Density-matrix bounds for the pentadienyl radical (C₅H₇) as the C1–C2 bond stretches, (7e, 7o)

The model geometry is planar C2v, with these bond lengths in Å: C1–C2, C4–C5 1.35; C2–C3, C3–C4 1.40; C1–H1, C5–H6 1.08; C1–H2, C5–H7 1.08; C2–H3, C4–H5 1.08; C3–H4 1.08. Angles: C4–C3–C2 124°, C1–C2–C3 124°, H3–C2–C3 117°, H1–C1–C2 121°, H2–C1–C2 122°. Dihedrals: C4–C3–C2–C1 180°, H1–C1–C2–C3 0°. From there C1–C2 is set to r = 1.1, 1.35, 1.6, 2, 2.3, 2.7 and 3.4 Å, the pieces moving rigidly. At each point H is the Coulomb Hamiltonian of 7 electrons in the 7 natural orbitals of a ²A″ CASSCF/6-31G solution, with 15 inner orbitals (15 a′) kept full. This finite model is defined by its integrals in double precision, and its lower bounds say nothing about the continuum.

Orbitals at 1.35 Å (Cs labels; main atomic weights):
1 (a′): σ(C1–C2); C1 2p 38%, C2 2p 37%
2 (a″): π(C–C); C2 2p 31%, C3 2p 25%, C4 2p 19%
3 (a″): π(C1–C2, C4–C5); C4 2p 31%, C5 2p 28%, C1 2p 22%
4 (a″): nonbonding π; C3 2p 46%, C5 2p 30%
5 (a″): π*(C1–C2, C4–C5); C4 2p 31%, C5 2p 26%, C1 2p 22%
6 (a″): π*(C–C); C2 2p 31%, C3 2p 26%, C4 2p 19%
7 (a′): σ*(C1–C2); C1 2p 27%, C2 2p 27%, C1 2s 23%

E(r) is H's lowest doublet eigenvalue, in millihartree (mEh) from −193.265 hartree. The correlation energy will mean its depth below Φ, the high-spin determinant of these orbitals with most weight in that state. How do the lower bounds hold up along this path, and what do they prove about its shape?

Energy bounds are rounded outwards (lower ones down, upper ones up). The gaps and percentages that follow come from the printed numbers.

⟨H⟩ is linear in the one- and two-electron density matrices (the moments), so its minimum under conditions that every state obeys is a lower bound, here certified in interval arithmetic. The minimizing moments are called the optimum. With annihilators a, occupations n = a†a and their total N, ⟨B†B⟩ ≥ 0 for any linear combination B of monomials aa (D), a†a† (Q) or a†a (G). For aaa (T1) or a†aa (T2), the three-electron terms cancel in ⟨B†B + BB†⟩ ≥ 0. With S_z = S = 1/2, the sum rules are ⟨X(N↑ − 4)⟩ = ⟨X(N↓ − 3)⟩ = ⟨XS₊⟩ = 0 for X = 1 or a†a.

Full CI gives the trial state Ψ (²A″), which is numerically exact, so the gaps below are the lower bounds' own slack.
r | natural occupations | weight of Φ | correlation energy | E ≤
1.1 Å | 1.99 1.96 1.90 1.00 0.10 0.04 0.01 | 0.90 | 80.6 | 27.968
1.35 Å | 1.98 1.93 1.88 1.00 0.12 0.07 0.02 | 0.86 | 100 | −100.545
1.6 Å | 1.97 1.92 1.84 1.00 0.16 0.07 0.03 | 0.83 | 114 | −77.824
2 Å | 1.93 1.91 1.84 1.00 0.17 0.09 0.07 | 0.83 | 111 | −2.448
2.3 Å | 1.93 1.83 1.80 1.00 0.20 0.17 0.07 | 0.77 | 130 | 42.358
2.7 Å | 1.92 1.82 1.55 1.00 0.45 0.18 0.07 | 0.63 | 171 | 76.716
3.4 Å | 1.92 1.81 1.20 1.00 0.80 0.19 0.07 | 0.42 | 252 | 92.604
At 3.4 Å, Φ is a poor reference. It may lie well above the Hartree–Fock determinant, which would make the relative gaps there look smaller.

Lower bounds, with each gap as a share of the correlation energy:
r | DQ | DQG | DQG+T1 | DQG+T1+T2
1.1 Å | −81.6 (136%) | 24.80 (3.9%) | 27.430 (0.67%) | 27.933 (0.043%)
1.35 Å | −447 (346%) | −106.51 (6.0%) | −101.602 (1.1%) | −100.682 (0.14%)
1.6 Å | −642 (495%) | −86.41 (7.5%) | −79.491 (1.5%) | −78.133 (0.27%)
2 Å | −754 (677%) | −11.01 (7.7%) | −4.71 (2.0%) | −2.800 (0.32%)
2.3 Å | −781 (633%) | 33.78 (6.6%) | 39.91 (1.9%) | 41.942 (0.32%)
2.7 Å | −793 (509%) | 68.39 (4.9%) | 74.36 (1.4%) | 76.368 (0.20%)
3.4 Å | −800 (354%) | 85.44 (2.8%) | 90.832 (0.70%) | 92.424 (0.071%)
mean seconds | 0.3 | 0.5 | 1 | 6.6

Next is the DQG optimum, uncertified. An eigenvalue is the least value of a condition's mean square over B with coefficients of norm 1 (– if above −10⁻⁵).
r | DQG gap | largest difference from Ψ's occupations | T1 eigenvalue | T2 eigenvalue | gap closed by T1
1.1 Å | 3.168 | 0.0038 | −0.0057 | −0.0098 | 83%
1.35 Å | 5.965 | 0.0086 | −0.0093 | −0.016 | 82%
1.6 Å | 8.586 | 0.013 | −0.012 | −0.019 | 81%
2 Å | 8.562 | 0.019 | −0.012 | −0.019 | 74%
2.3 Å | 8.578 | 0.024 | −0.017 | −0.027 | 71%
2.7 Å | 8.326 | 0.028 | −0.026 | −0.043 | 72%
3.4 Å | 7.164 | 0.021 | −0.029 | −0.051 | 75%

At 1.35 Å, Ψ has the leading weights |2221000⟩ 0.864, |2211100⟩ 0.046, |2121010⟩ 0.022 (digits are occupations of that point's natural orbitals, in order). The DQG optimum violates T1, for example on orbitals 1 [σ(C1–C2)], 4 [nonbonding π] and 7 [σ*(C1–C2)]. For B = a₇↓a₄↑a₁↓ (braces are anticommutators), {B†, B} = n₁↓n₄↑n₇↓ + (1−n₁↓)(1−n₄↑)(1−n₇↓) = 1 − n₁↓ − n₄↑ − n₇↓ + n₁↓n₄↑ + n₁↓n₇↓ + n₄↑n₇↓ has the mean 0.001 in Ψ, but −0.003 in that optimum. Alone, this inequality gives E ≥ −106.47, closing 0.7% of the gap.

That optimum also violates T2, for example on orbitals 1 [σ(C1–C2)], 4 [nonbonding π] and 7 [σ*(C1–C2)]. For B = a†₄↓a₇↓a₁↓, {B†, B} = n₁↓(1−n₄↓)n₇↓ + (1−n₁↓)n₄↓(1−n₇↓) = n₄↓ − n₁↓n₄↓ + n₁↓n₇↓ − n₄↓n₇↓ has the mean 0.001 in Ψ, but −0.002 in that optimum. Alone, this inequality gives E ≥ −106.47, closing 0.7% of the gap.

At 1.6 Å, where the DQG gap is largest in mEh, Ψ has the leading weights |2221000⟩ 0.826, |2211100⟩ 0.063, |2201200⟩ 0.024. The DQG optimum violates T1, for example on orbitals 1 [σ(C1–C2)], 3 [π(C–C)] and 7 [σ*(C1–C2)]. For B = a₇↓a₃↓a₁↓, {B†, B} = n₁↓n₃↓n₇↓ + (1−n₁↓)(1−n₃↓)(1−n₇↓) = 1 − n₁↓ − n₃↓ − n₇↓ + n₁↓n₃↓ + n₁↓n₇↓ + n₃↓n₇↓ has the rounded mean 0.000 in Ψ, but −0.005 in that optimum. Alone, this inequality gives E ≥ −86.24, closing 2.0% of the gap.

That optimum also violates T2, for example on orbitals 1 [σ(C1–C2)] and 3 [π(C–C)]. For B = a†₁↑a₃↓a₁↓, {B†, B} = (1−n₁↑)n₁↓n₃↓ + n₁↑(1−n₁↓)(1−n₃↓) = n₁↑ − n₁↑n₁↓ − n₁↑n₃↓ + n₁↓n₃↓ has the mean 0.003 in Ψ, but −0.006 in that optimum. Alone, this inequality gives E ≥ −86.37, closing 0.5% of the gap.

At 3.4 Å, Ψ has the leading weights |2221000⟩ 0.418, |2201200⟩ 0.244, |2211100⟩ 0.191. The DQG optimum violates T1, for example on orbitals 2 [π(C2–C3)], 4 [C1 2pπ] and 6 [π*(C2–C3, C4–C5)]. Take B₁ = a₄↓a₂↓a₂↑ and B₂ = a₆↓a₄↑a₂↓.
rounded mean of | Ψ | DQG
{B₁†, B₁} = n₂↑n₂↓n₄↓ + (1−n₂↑)(1−n₂↓)(1−n₄↓) = 1 − n₂↑ − n₂↓ − n₄↓ + n₂↑n₂↓ + n₂↑n₄↓ + n₂↓n₄↓ | 0.183 | 0.182
{B₂†, B₂} = n₂↓n₄↑n₆↓ + (1−n₂↓)(1−n₄↑)(1−n₆↓) | 0.034 | 0.018
{B₁†, B₂} = −[n₂↓ + (1−n₂↓)]a†₂↑a†₄↓a₆↓a₄↑ = −a†₂↑a†₄↓a₆↓a₄↑ | −0.052 | −0.070
In the last column the cross term's size exceeds the Cauchy–Schwarz limit √(0.182×0.018) = 0.057. For B = B₁ + 2B₂, ⟨B†B + BB†⟩ = 0.182 + 4×0.018 − 4×0.070 = −0.026, against 0.111 in Ψ. Alone, this 2×2 block gains next to nothing.

One point's lower bound and another's upper bound enclose E(3.4 Å) − E(1.35 Å), which the trial energies put at 193.149.
conditions | at least | at most | width over that
DQG | 85.44 − (−100.545) = 185.985 | 92.604 − (−106.51) = 199.114 | 6.8%
DQG+T1 | 90.832 − (−100.545) = 191.377 | 92.604 − (−101.602) = 194.206 | 1.5%
DQG+T1+T2 | 92.424 − (−100.545) = 192.969 | 92.604 − (−100.682) = 193.286 | 0.16%
DQG proves that 1.35 Å is the lowest of these points in this orbital space, whereas DQ cannot rule out 1.6 Å, 2 Å, 2.3 Å, 2.7 Å or 3.4 Å.